Counting the levels of LiH³⁺ under −0.18 at R = 20

An electron in ℝ³ has H = −½Δ − 3/r_A − 1/r_B in atomic units, with A and B fixed 20 apart. How many states, not counting spin, lie below E = −0.18?

Intervals for energies are rounded outwards (lower ends down, upper ends up). The percentage comes from the printed numbers.

The united atom, of charge 4, has n < 20/3 there, or 1 + 4 + 9 + 16 + 25 + 36 = 91 states. The classical phase space holds 74.8. None of this is a proof.

With ξ = (r_A+r_B)/20, η = (r_B−r_A)/20 and axial angular momentum ±m, 2r_Ar_B(H + 0.18) splits into
X = −∂(ξ²−1)∂ + m²/(ξ²−1) + 36(ξ²−1) − 80ξ and Y = −∂(1−η²)∂ + m²/(1−η²) + 36(1−η²) − 40η.
Its positive prefactor keeps the number of negative directions, so each pair of eigenvalues with αᵢ + βⱼ < 0 is one level under −0.18, whose united-atom name has l = j+m and n = i+l+1. On Laguerre and Legendre series X and Y are diagonal plus squares. Dropping all squares gives αᵢ ≥ 12(2i+m+1) − m²/4 − 1060/9 and βⱼ ≥ l(l+1) − 40. Keeping the squares among the first N and L coefficients raises these floors, and setting the other coefficients to zero gives ceilings. That brackets the number of levels at each m:
N | L | m=0 | m=1 | m=2 | m=3 | m=4 | m≥5 | states | time
0 | 0 | 0–55 | 0–44 | 0–32 | 0–23 | 0–15 | 0–17 | 0–317 | 2 ms
2 | 3 | 6–48 | 5–37 | 4–25 | 3–16 | 1–8 | 0–4 | 32–228 | 30 ms
3 | 5 | 12–42 | 10–30 | 7–17 | 3–9 | 1–4 | 0–1 | 54–164 | 40 ms
4 | 7 | 16–32 | 12–20 | 7–10 | 4 | 1–2 | 0 | 64–104 | 50 ms
5 | 9 | 19–24 | 13–14 | 7–8 | 4 | 1 | 0 | 69–78 | 60 ms
6 | 12 | 19 | 13 | 7 | 4 | 1 | 0 | 69 | 40 ms

Here are the eigenvalues, each certified to a unit in its last place, and the last β with which each α has a negative sum. All of them grow with m, so the first empty m ends the list.
m = 0: α = −75.9, −61.2, −41.0, −16.7, 10.9, 41.5, …; β = −25.9, 0.9, 23.9, 41.8, 46.3, 54.5, 64.7, 77.6, …. −75.9 pairs up to 64.7 (1sσ to 7iσ); −61.2 pairs up to 54.5 (2sσ to 7hσ); −41.0 pairs up to 23.9 (3sσ to 5dσ); −16.7 pairs up to 0.9 (4sσ, 5pσ); 10.9 pairs up to −25.9 (5sσ).
m = 1: α = −70.4, −52.3, −29.8, −3.8, 25.4, …; β = −11.6, 13.5, 34.3, 48.3, 54.6, 65.0, 77.9, …. −70.4 pairs up to 65.0 (2pπ to 7iπ); −52.3 pairs up to 48.3 (3pπ to 6gπ); −29.8 pairs up to 13.5 (4pπ, 5dπ); −3.8 pairs up to −11.6 (5pπ).
m = 2: α = −64.2, −43.4, −18.8, 9.0, …; β = 2.9, 26.2, 44.7, 56.3, 65.8, …. −64.2 pairs up to 56.3 (3dδ to 6hδ); −43.4 pairs up to 26.2 (4dδ, 5fδ); −18.8 pairs up to 2.9 (5dδ).
m = 3: α = −57.4, −34.3, −7.8, …; β = 17.6, 39.1, 55.5, 67.1, …. −57.4 pairs up to 55.5 (4fφ to 6hφ); −34.3 pairs up to 17.6 (5fφ).
m = 4: α = −50.3, −25.0, …; β = 32.7, 52.5, …. −50.3 pairs up to 32.7 (5gγ).
m = 5: α = −42.9, …; β = 48.2, …. No sum is negative.
That makes exactly 19 + 2×(13 + 7 + 4 + 1) = 69 states.

The last level in is 6hφ, in [−0.1850, −0.1849], and the first out is 6fσ, in [−0.1782, −0.1781]. Phase space was 8.4% too high.

At R = 40, X's last terms become 144(ξ²−1) − 160ξ, and Y's 144(1−η²) − 80η.
m = 0: α = −142.5, −104.2, −60.9, −13.3, 38.0, 92.7, …; β = −53.8, −3.0, 43.8, 86.2, 99.1, 123.0, 133.7, 151.2, …. −142.5 pairs up to 133.7 (1sσ to 7iσ); −104.2 pairs up to 99.1 (2sσ to 6gσ); −60.9 pairs up to 43.8 (3sσ to 5dσ); −13.3 pairs up to −3.0 (4sσ, 5pσ); 38.0 pairs up to −53.8 (5sσ).
m = 1: α = −124.6, −83.6, −38.1, 11.4, 64.4, …; β = −27.5, 21.4, 66.1, 106.0, 117.9, 139.3, …. −124.6 pairs up to 117.9 (2pπ to 6hπ); −83.6 pairs up to 66.1 (3pπ to 5fπ); −38.1 pairs up to 21.4 (4pπ, 5dπ); 11.4 pairs up to −27.5 (5pπ).
m = 2: α = −106.4, −63.0, −15.4, 36.0, …; β = −1.0, 45.9, 88.4, 125.5, …. −106.4 pairs up to 88.4 (3dδ to 5gδ); −63.0 pairs up to 45.9 (4dδ, 5fδ); −15.4 pairs up to −1.0 (5dδ).
m = 3: α = −88.0, −42.2, 7.4, …; β = 25.5, 70.4, 110.6, …. −88.0 pairs up to 70.4 (4fφ, 5gφ); −42.2 pairs up to 25.5 (5fφ).
m = 4: α = −69.3, −21.4, …; β = 52.1, 95.0, …. −69.3 pairs up to 52.1 (5gγ).
m = 5: α = −50.5, …; β = 78.9, …. No sum is negative.
That makes exactly 18 + 2×(11 + 6 + 3 + 1) = 60 states. From R = 20, the list loses 6hφ, 6hδ, 6gπ, 7iπ and 7hσ.